Bosons at fillings 1, 2 and 6 of the lowest Landau level, with softened Coulomb repulsion

Spinless bosons on the infinite plane are confined to the lowest Landau level, with ν particles per flux quantum. Lengths are in magnetic lengths. The Coulomb law is softened over a length 1.5. The pair potential is v(r) = 1/√(r² + 2.25), with transform v̂(k) = 2π exp(−1.5k)/k. We bound ε, the least interaction energy per particle less the uniform mean field, in this projected model.

Bounds are rounded outwards: lower ones down, and upper ones (the trial states' energies) up. Gaps and percentages come from the printed numbers.

The guiding centres Rⱼ have a structure factor s = ⟨|Σⱼ exp(ik·Rⱼ)|²⟩/N ≥ 0, averaged over angles and without the mean density's peak. Write x = k² and [f] = ∫s f exp(−x/2) dx. A particle has on average aₘ = 2ν − 2(−1)ᵐ + [Lₘ] ≥ 0 partners of relative angular momentum m, with Laguerre's Lₘ(x). The statistics make aₘ = 0 for odd m. With U = v̂/(4π), ε = ε₀ + [U]/2, where ε₀ = −½∫U exp(−x/2) dx = −0.2580, rounded down. Since s ≥ 0, any W ≤ U has [W] ≤ [U]. A certificate is a W whose moment the constraints bound from below. Interval arithmetic proves each inequality for all x > 0.

ν = 1. No short certificate was found that gains much.

ν = 2. No short certificate was found that gains much.

ν = 6. No short certificate was found that gains much.

From above, a condensate with one vortex in each cell of area 2π has ε = νΣU(G²) exp(−G²/2), over nonzero reciprocal vectors. The triangular lattice's first shells, of six each, have G² = 4π/√3 times 1, 3 and 4, where U = 0.003266, 0.00009792 and 0.00002872. The table sums all shells, unrounded.

State | ν = 1 | ν = 2 | ν = 6
triangular vortex lattice | 0.001 | 0.002 | 0.004
square vortex lattice | 0.001 | 0.002 | 0.005

Optimized lower bounds follow, first from the pair constraints up to a given m, and last with one group of them left out.

Constraints | ν = 1 | ν = 2 | ν = 6 | Time
s ≥ 0 alone | −0.258 | −0.258 | −0.258 | –
m ≤ 1 | −0.258 | −0.258 | −0.258 | 0.02 s
m ≤ 3 | −0.257 | −0.257 | −0.255 | 0.04 s
m ≤ 5 | −0.257 | −0.257 | −0.254 | 0.04 s
m ≤ 7 | −0.257 | −0.257 | −0.254 | 0.06 s
m ≤ 11 | −0.257 | −0.256 | −0.254 | 0.07 s
m ≤ 15 | −0.257 | −0.256 | −0.254 | 0.1 s
m ≤ 19 | −0.257 | −0.256 | −0.254 | 0.1 s
m ≤ 19 without the statistics' zeros | −0.258 | −0.258 | −0.258 | –
m ≤ 19 without aₘ ≥ 0 | −0.257 | −0.257 | −0.255 | –

With gaps relative to |ε₀|:
At ν = 1, −0.257 ≤ ε ≤ 0.001 (100%).
At ν = 2, −0.256 ≤ ε ≤ 0.002 (100%).
At ν = 6, −0.254 ≤ ε ≤ 0.004 (100%).